Masses 1, 1, 2 and 4 with charges 1, 2, 3 and 1 in a 3D trap, at coupling 0.2

In the 3D continuum (ħ = 1), with no exchange symmetry imposed,
H = p₁²/2 + p₂²/2 + p₃²/4 + p₄²/8 + r₁²/2 + r₂² + 3r₃²/2 + r₄²/2 + 0.4/r₁₂ + 0.6/r₁₃ + 0.2/r₁₄ + 1.2/r₂₃ + 0.4/r₂₄ + 0.6/r₃₄.
Bound the lowest energy E.

Final and intermediate bounds are rounded outwards (lower ones down, upper ones up), with their coefficients rounded in the safe direction. Gaps come from the printed bounds.

1. No repulsion. Dropping the positive repulsion leaves independent oscillators, so E ≥ (3/2)(1 + √2 + √6/2 + 1/2) ≥ 6.208.

2. Tangents. By convexity in r², g/r ≥ 3g/(2d) − gr²/(2d³):
d = 1.8: 0.4/r₁₂ ≥ 0.3333 − 0.069r₁₂²/2
d = 1.6: 0.6/r₁₃ ≥ 0.5625 − 0.147r₁₃²/2
d = 2: 0.2/r₁₄ ≥ 0.15 − 0.025r₁₄²/2
d = 1.5: 1.2/r₂₃ ≥ 1.2 − 0.356r₂₃²/2
d = 1.5: 0.4/r₂₄ ≥ 0.4 − 0.119r₂₄²/2
d = 1.4: 0.6/r₃₄ ≥ 0.6428 − 0.219r₃₄²/2
The potential is then at least 3.2886 + Σ Kᵢⱼrᵢ·rⱼ/2, with K = [0.759, 0.069, 0.147, 0.025; 0.069, 1.456, 0.356, 0.119; 0.147, 0.356, 2.278, 0.219; 0.025, 0.119, 0.219, 0.637].

3. A sum of squares. For symmetric B and the mass matrix M, Σ ‖(∇ⱼ + (Br)ⱼ)ψ‖²/(2mⱼ) ≥ 0 says that the kinetic energy plus r·BM⁻¹Br/2 is at least (3/2)Σ Bᵢᵢ/mᵢ. B = [0.85, 0.03, 0.07, 0.01; 0.03, 1.19, 0.16, 0.07; 0.07, 0.16, 2.1, 0.14; 0.01, 0.07, 0.14, 1.54] leaves
K − BM⁻¹B = [0.033125, 0.002025, 0.00885, 0.00565; 0.002025, 0.024975, −0.00695, −0.00275; 0.00885, −0.00695, 0.0376, 0.0062; 0.00565, −0.00275, 0.0062, 0.0293],
which is diagonally dominant, hence nonnegative. Dropping it, E ≥ 3.2886 + (3/2)(0.85 + 1.19 + 2.1/2 + 1.54/4) ≥ 8.501.

4. A Gaussian trial state. In exp(−r·Cr/20), ⟨pᵢ²⟩ = 0.15Cᵢᵢ, and each Cartesian component has the covariance 5C⁻¹. A component of rᵢⱼ has the variance σ² = 5(C⁻¹ᵢᵢ + C⁻¹ⱼⱼ − 2C⁻¹ᵢⱼ), and ⟨1/rᵢⱼ⟩ = √(2/π)/σ. Take C = [8, 0, 1, 0; 0, 11, 2, 1; 1, 2, 20, 2; 0, 1, 2, 14], whose leading minors are 8, 88, 1717, 23591, with C⁻¹ = [2968, 26, −153, 20; 26, 2194, −208, −127; −153, −208, 1224, −160; 20, −127, −160, 1717]/23591.
Kinetic energy: 0.075(8 + 11 + 20/2 + 14/4) = 2.4375
Trap: (15/2)(2968 + 2·2194 + 3·1224 + 1717)/23591 ≤ 4.0519
Repulsion: √(9436.4/π)·(0.4/√5110 + 0.6/√4498 + 0.2/√4645 + 1.2/√3834 + 0.4/√4165 + 0.6/√3261) ≤ 2.9355
So E ≤ 2.4375 + 4.0519 + 2.9355 ≤ 9.425.

Result: 8.501 ≤ E ≤ 9.425. The gap is 28.7% of the trial energy's rise above step 1, 3.217.

Second case. With no exchange symmetry imposed,
H = p₁²/2 + p₂²/2 + p₃²/4 + p₄²/8 + r₁²/2 + r₂² + 3r₃²/2 + r₄²/2 + 1/r₁₂ + 1.5/r₁₃ + 0.5/r₁₄ + 3/r₂₃ + 1/r₂₄ + 1.5/r₃₄.

1. No repulsion. As in the last case.

2. Tangents. By convexity in r², g/r ≥ 3g/(2d) − gr²/(2d³):
d = 2: 1/r₁₂ ≥ 0.75 − 0.125r₁₂²/2
d = 1.8: 1.5/r₁₃ ≥ 1.25 − 0.258r₁₃²/2
d = 2: 0.5/r₁₄ ≥ 0.375 − 0.063r₁₄²/2
d = 1.7: 3/r₂₃ ≥ 2.6470 − 0.611r₂₃²/2
d = 2: 1/r₂₄ ≥ 0.75 − 0.125r₂₄²/2
d = 1.6: 1.5/r₃₄ ≥ 1.4062 − 0.367r₃₄²/2
The potential is then at least 7.1782 + Σ Kᵢⱼrᵢ·rⱼ/2, with K = [0.554, 0.125, 0.258, 0.063; 0.125, 1.139, 0.611, 0.125; 0.258, 0.611, 1.764, 0.367; 0.063, 0.125, 0.367, 0.445].

3. A sum of squares. B = [0.72, 0.06, 0.15, 0.04; 0.06, 1.03, 0.31, 0.06; 0.15, 0.31, 1.79, 0.28; 0.04, 0.06, 0.28, 1.24] leaves
K − BM⁻¹B = [0.02035, −0.00385, −0.00565, −0.0028; −0.00385, 0.02555, 0.00105, −0.0012; −0.00565, 0.00105, 0.02375, 0.005; −0.0028, −0.0012, 0.005, 0.0162],
which is diagonally dominant, hence nonnegative. Dropping it, E ≥ 7.1782 + (3/2)(0.72 + 1.03 + 1.79/2 + 1.24/4) ≥ 11.610.

4. A Gaussian trial state. Take C = [7, 1, 2, 1; 1, 9, 4, 1; 2, 4, 17, 3; 1, 1, 3, 10], whose leading minors are 7, 62, 922, 8668, with C⁻¹ = [1296, −82, −118, −86; −82, 1082, −240, −28; −118, −240, 606, −146; −86, −28, −146, 922]/8668.
Kinetic energy: 0.075(7 + 9 + 17/2 + 10/4) = 2.025
Trap: (15/2)(1296 + 2·1082 + 3·606 + 922)/8668 ≤ 5.3646
Repulsion: √(3467.2/π)·(1/√2542 + 1.5/√2138 + 0.5/√2390 + 3/√2168 + 1/√2060 + 1.5/√1820) ≤ 6.1169
So E ≤ 2.025 + 5.3646 + 6.1169 ≤ 13.507.

Result: 11.610 ≤ E ≤ 13.507. The gap is 26.0% of the trial energy's rise above step 1, 7.299.

Third case. With no exchange symmetry imposed,
H = p₁²/2 + p₂²/2 + p₃²/4 + p₄²/8 + r₁²/2 + r₂² + 3r₃²/2 + r₄²/2 + 2/r₁₂ + 3/r₁₃ + 1/r₁₄ + 6/r₂₃ + 2/r₂₄ + 3/r₃₄.

1. No repulsion. Dropping the positive repulsion leaves independent oscillators, so E ≥ (3/2)(1 + √2 + √6/2 + 1/2) ≥ 6.20.

2. Tangents. By convexity in r², g/r ≥ 3g/(2d) − gr²/(2d³):
d = 2.2: 2/r₁₂ ≥ 1.363 − 0.188r₁₂²/2
d = 2: 3/r₁₃ ≥ 2.25 − 0.375r₁₃²/2
d = 2: 1/r₁₄ ≥ 0.75 − 0.125r₁₄²/2
d = 2: 6/r₂₃ ≥ 4.5 − 0.75r₂₃²/2
d = 2: 2/r₂₄ ≥ 1.5 − 0.25r₂₄²/2
d = 2: 3/r₃₄ ≥ 2.25 − 0.375r₃₄²/2
The potential is then at least 12.613 + Σ Kᵢⱼrᵢ·rⱼ/2, with K = [0.312, 0.188, 0.375, 0.125; 0.188, 0.812, 0.75, 0.25; 0.375, 0.75, 1.5, 0.375; 0.125, 0.25, 0.375, 0.25].

3. A sum of squares. B = [0.5, 0.1, 0.25, 0.1; 0.1, 0.82, 0.45, 0.17; 0.25, 0.45, 1.55, 0.28; 0.1, 0.17, 0.28, 0.78] leaves
K − BM⁻¹B = [0.01825, −0.0045, 0.00425, 0.0035; −0.0045, 0.021125, −0.00465, 0.00445; 0.00425, −0.00465, 0.01415, 0.0019; 0.0035, 0.00445, 0.0019, 0.0198],
which is diagonally dominant, hence nonnegative. Dropping it, E ≥ 12.613 + (3/2)(0.5 + 0.82 + 1.55/2 + 0.78/4) ≥ 16.04.

4. A Gaussian trial state. Take C = [5, 1, 2, 1; 1, 8, 5, 2; 2, 5, 15, 3; 1, 2, 3, 7], whose leading minors are 5, 39, 448, 2768, with C⁻¹ = [593, −23, −61, −52; −23, 449, −133, −68; −61, −133, 249, −60; −52, −68, −60, 448]/2768.
Kinetic energy: 0.075(5 + 8 + 15/2 + 7/4) ≤ 1.669
Trap: (15/2)(593 + 2·449 + 3·249 + 448)/2768 ≤ 7.278
Repulsion: √(1107.2/π)·(2/√1088 + 3/√964 + 1/√1145 + 6/√964 + 2/√1033 + 3/√817) ≤ 10.274
So E ≤ 1.669 + 7.278 + 10.274 ≤ 19.23.

Result: 16.04 ≤ E ≤ 19.23. The gap is 24.5% of the trial energy's rise above step 1, 13.03.